3-state Potts model on the three-layer fcc(100) film, with J₁, J₁′, J₁″ and J₂′

The infinite three-layer fcc(100) film consists of the integer points (x, y, z) with x + y + z even and z = 0, 2 (type A) or 1 (type B), with metric R² = x² + y² + z². Each site has one of 3 colours s, and H = Σ J δ(sᵢ, sⱼ), counting each pair once, with couplings labelled by symmetry class.

class | R² | example | pairs per site
1 | 2 | (0,0,0) to (1,0,1), A–B | 8/3
1′ | 2 | (0,0,0) to (1,1,0), A–A | 4/3
1″ | 2 | (1,0,1) to (0,1,1), B–B | 2/3
2′ | 4 | (−1,0,1) to (1,0,1), B–B | 2/3

Bound the ground-state energy per site, E₀, for (J₁, J₁′, J₁″, J₂′) = (−3, 1, 3, 2), (2, 1, 1, 1) and (4, 3, 3, 1).

With spatial averages P = ⟨δ(sᵢ, sⱼ)⟩, the energy per site is E = (8/3)J₁P₁ + (4/3)J₁′P₁′ + (2/3)J₁″P₁″ + (2/3)J₂′P₂′. An inequality that holds in every state of a small cluster can be averaged over all the cluster's symmetry images. That makes it a linear constraint on these moments in any configuration, periodic or not. Below, a, b, c, … are the values on a cluster's sites, in order, and brackets give the classes of their pairs. Each step adds a constraint that the last optimum violates, and minimizes E again. The steps were picked from a wider search, with the final certificate known.

For (−3, 1, 3, 2), E = −8P₁ + (4/3)P₁′ + 2P₁″ + (4/3)P₂′. Term by term, E ≥ −8 at the moments (P₁, P₁′, P₁″, P₂′) = (1, 0, 0, 0).
On the equilateral triangle a (0,0,0), b (1,0,1), c (0,1,1) [ab, ac in class 1; bc in 1″], weights −1, 1, 1 give ⟨Σ N²⟩ = 3 − 4P₁ + 2P₁″ ≥ 1, or L₁ = 1 − 2P₁ + P₁″ ≥ 0. Here N is the total weight of the sites of one colour, and 3 integers with a given sum have the least Σ N² when as equal as possible. It was −1 at the last optimum; now linear programming gives E ≥ −6 at (1, 0, 1, 0).
On the right triangle a (0,0,0), b (−1,0,1), c (1,0,1) [ab, ac in 1; bc in 2′], weights −1, 1, 1 give ⟨Σ N²⟩ = 3 − 4P₁ + 2P₂′ ≥ 1, or L₂ = 1 − 2P₁ + P₂′ ≥ 0. It was −1; now E ≥ −14/3 at (1, 0, 1, 1).
On (0,0,0), (1,1,0), (1,0,1) [ac, bc in 1; ab in 1′], weights 1, 1, −1 give ⟨Σ N²⟩ = 3 − 4P₁ + 2P₁′ ≥ 1, or L₃ = 1 − 2P₁ + P₁′ ≥ 0. It was −1; now E ≥ −4 at (1/2, 0, 0, 0).
On the tetrahedron a (0,0,0), b (−1,0,1), c (1,0,1), d (0,1,1) [ab, ac, ad in 1; bd, cd in 1″; bc in 2′], weights −1, 1, 1, 1 give ⟨Σ N²⟩ = 4 − 6P₁ + 4P₁″ + 2P₂′ ≥ 1+1, or L₄ = 1 − 3P₁ + 2P₁″ + P₂′ ≥ 0. It was −1/2; now E ≥ −34/9 at (2/3, 1/3, 1/3, 1/3).
On a (0,0,0), b (0,−1,1), c (−1,0,1), d (1,0,1), e (0,1,1) [ab, ac, ad, ae in 1; bc, bd, ce, de in 1″; be, cd in 2′], weights −2, 1, 1, 1, 1 give ⟨Σ N²⟩ = 8 − 16P₁ + 8P₁″ + 4P₂′ ≥ 1+1, or L₅ = 3 − 8P₁ + 4P₁″ + 2P₂′ ≥ 0. It was −1/3; now E ≥ −11/3 at (3/4, 1/2, 1/2, 1/2).
The certificate is E + 11/3 = (2/3)L₁ + (2/3)L₂ + (4/3)L₃ + (1/3)L₅, in which no term is negative. From above, a search of periodic cells suggests colour 1 where y ≡ 0, 1 mod 4; otherwise colour 2 (12-site cell). Per cell 24 of 32, 8 of 16, 4 of 8 and 4 of 8 pairs are alike, which matches the optimum, so E₀ = −11/3.
Relative to the ordering energy (a uniformly random configuration’s energy minus this one’s), −10/9 + 11/3 = 23/9, the gap went 170%, 91%, 39%, 13%, 4.3%, 0, and dropping one constraint reopens it to 6.5% (L₁), 13% (L₂), 39% (L₃) or 4.3% (L₅). For general couplings the multipliers are (−8J₁ − 8J₁′ − 2J₁″ − 4J₂′)/3 on L₁, (−4J₁ − 4J₁′ − 2J₁″)/3 on L₂, 4J₁′/3 on L₃ and (2J₁ + 2J₁′ + J₁″ + J₂′)/3 on L₅. Varying J₁″ alone, the proof holds for 2 ≤ J₁″ ≤ 4. Below 2 the structure is beaten by colour 1 everywhere, with moments (1, 1, 1, 1). Above 4 it is beaten by colour 1 where y ≡ 0 mod 3; colour 2 for 1; otherwise colour 3 (9-site cell), with moments (1/2, 0, 0, 1/2).

For (2, 1, 1, 1), E = (16/3)P₁ + (4/3)P₁′ + (2/3)P₁″ + (2/3)P₂′. With L₁ to L₅, E ≥ 0 at (0, 0, 0, 0).
On the regular tetrahedron a (0,0,0), b (1,1,0), c (1,0,1), d (0,1,1) [ac, ad, bc, bd in 1; ab in 1′; cd in 1″], unit weights give ⟨Σ N²⟩ = 4 + 8P₁ + 2P₁′ + 2P₁″ ≥ 4+1+1, or L₆ = −1 + 4P₁ + P₁′ + P₁″ ≥ 0. It was −1; now E ≥ 2/3 at (0, 0, 1, 0).
On (−1,0,1), (1,0,1), (0,1,1) [ac, bc in 1″; ab in 2′], weights 1, 1, −1 give ⟨Σ N²⟩ = 3 − 4P₁″ + 2P₂′ ≥ 1, or L₇ = 1 − 2P₁″ + P₂′ ≥ 0. It was −1; now E ≥ 1 at (0, 1/2, 1/2, 0).
The certificate is E − 1 = (4/3)L₆ + (1/3)L₇ + (1/3)P₂′. Take colour 1 where x − y ≡ 0 mod 3; colour 2 for 1; otherwise colour 3 (9-site cell). Per cell 0 of 24, 6 of 12, 3 of 6 and 0 of 6 pairs are alike, which matches the optimum, so E₀ = 1.
Relative to the ordering energy, 8/3 − 1 = 5/3, the gap went 60%, 20%, 0, and dropping one constraint reopens it to 60% (L₆) or 20% (L₇). The simpler choice of colour 1 where 2x + z ≡ 0 mod 4; colour 2 for 1, 3; otherwise colour 3 (6-site cell) has moments (0, 0, 1, 1), so the certificate's nonzero term is P₂′ = 1, and it lies (1/3)·1 = 1/3 above the lower bound.

For (4, 3, 3, 1), E = (32/3)P₁ + 4P₁′ + 2P₁″ + (2/3)P₂′. With L₁ to L₇, E ≥ 7/3 at (1/8, 0, 1/2, 0).
On the tetrahedron a (0,0,0), b (0,2,0), c (−1,0,1), d (1,0,1) [ac, ad in 1; ab in a further class 2, with R² = 4; cd in 2′; bc, bd in a further class 3, with R² = 6], weights 1, −1, 1, 1 give ⟨Σ N²⟩ = 4 + 4P₁ + 2P₂′ − 2P₂ − 4P₃ ≥ 1+1, or 1 + 2P₁ + P₂′ − P₂ − 2P₃ ≥ 0. On the octahedron a (0,0,0), b (2,0,0), c (1,1,0), d (1,0,1), e (0,1,1), f (2,1,1) [ad, ae, bd, bf, cd, ce, cf in 1; ac, bc in 1′; de, df in 1″; ab in 2; ef in 2′; af, be in 3], weights 1, 1, 2, 1, 1, 1 give ⟨Σ N²⟩ = 9 + 20P₁ + 8P₁′ + 4P₁″ + 2P₂′ + 2P₂ + 4P₃ ≥ 9+4+4, or −4 + 10P₁ + 4P₁′ + 2P₁″ + P₂′ + P₂ + 2P₃ ≥ 0. Adding these two cancels P₂ and P₃ and leaves L₈ = −3 + 12P₁ + 4P₁′ + 2P₁″ + 2P₂′ ≥ 0. It was −1/2; now E ≥ 22/9 at (1/12, 0, 2/3, 1/3).
On the tetrahedron a (0,0,0), b (1,1,0), c (−1,0,1), d (1,0,1) [ac, ad, bd in 1; ab in 1′; cd in 2′; bc in 3], unit weights give ⟨Σ N²⟩ = 4 + 6P₁ + 2P₁′ + 2P₂′ + 2P₃ ≥ 4+1+1, or −1 + 3P₁ + P₁′ + P₂′ + P₃ ≥ 0. On a (1,−1,0), b (0,0,0), c (2,0,0), d (1,1,0), e (1,0,1) [ae, be, ce, de in 1; ab, ac, bd, cd in 1′; ad, bc in 2], unit weights give ⟨Σ N²⟩ = 5 + 8P₁ + 8P₁′ + 4P₂ ≥ 4+4+1, or −1 + 2P₁ + 2P₁′ + P₂ ≥ 0. On a (0,0,0), b (2,0,0), c (0,−1,1), d (1,0,1), e (0,1,1) [ac, ad, ae, bd in 1; cd, de in 1″; ab in 2; ce in 2′; bc, be in 3], weights 1, −1, 1, −1, 1 give ⟨Σ N²⟩ = 5 + 4P₁ − 4P₁″ + 2P₂′ − 2P₂ − 4P₃ ≥ 1, or 2 + 2P₁ − 2P₁″ + P₂′ − P₂ − 2P₃ ≥ 0. Adding these three with weights 2, 1 and 1 cancels P₂ and P₃ and leaves L₉ = −1 + 10P₁ + 4P₁′ − 2P₁″ + 3P₂′ ≥ 0. It was −1/2; now E ≥ 5/2 at (1/8, 0, 1/2, 1/4).
The certificate is E − 5/2 = (17/9)L₆ + (1/6)L₈ + (1/9)L₉ + P₁′. Take colour 1 at (0,0,0), (0,2,0), (1,0,1), (2,1,1), (3,2,1), (2,3,1), (0,0,2), (0,2,2); colour 2 at (1,1,0), (3,1,0), (1,3,0), (3,3,0), (1,1,2), (3,1,2), (1,3,2), (3,3,2); otherwise colour 3, with periods (4,0,0), (0,4,0) (24-site cell). Per cell 8 of 64, 0 of 32, 8 of 16 and 4 of 16 pairs are alike, which matches the optimum, so E₀ = 5/2.
Relative to the ordering energy, 52/9 − 5/2 = 59/18, the gap went 5.1%, 1.7%, 0, and dropping one constraint reopens it to 29% (L₆), 1.7% (L₈) or 1.7% (L₉). For general couplings the multipliers are (10J₁ − 4J₁″ − 11J₂′)/9 on L₆, (2J₁″ + 3J₂′ − 2J₁)/6 on L₈, (2J₁ − 2J₁″ − J₂′)/9 on L₉ and (4J₁′ − 2J₁ − J₂′)/3 on P₁′. Varying J₂′ alone, the proof holds for 2/3 ≤ J₂′ ≤ 2. Below 2/3 the structure is beaten by colour 1 where 2x + z ≡ 0 mod 4; colour 2 for 1, 3; otherwise colour 3 (6-site cell), with moments (0, 0, 1, 1).

The searches whose results were kept took 0.4 s.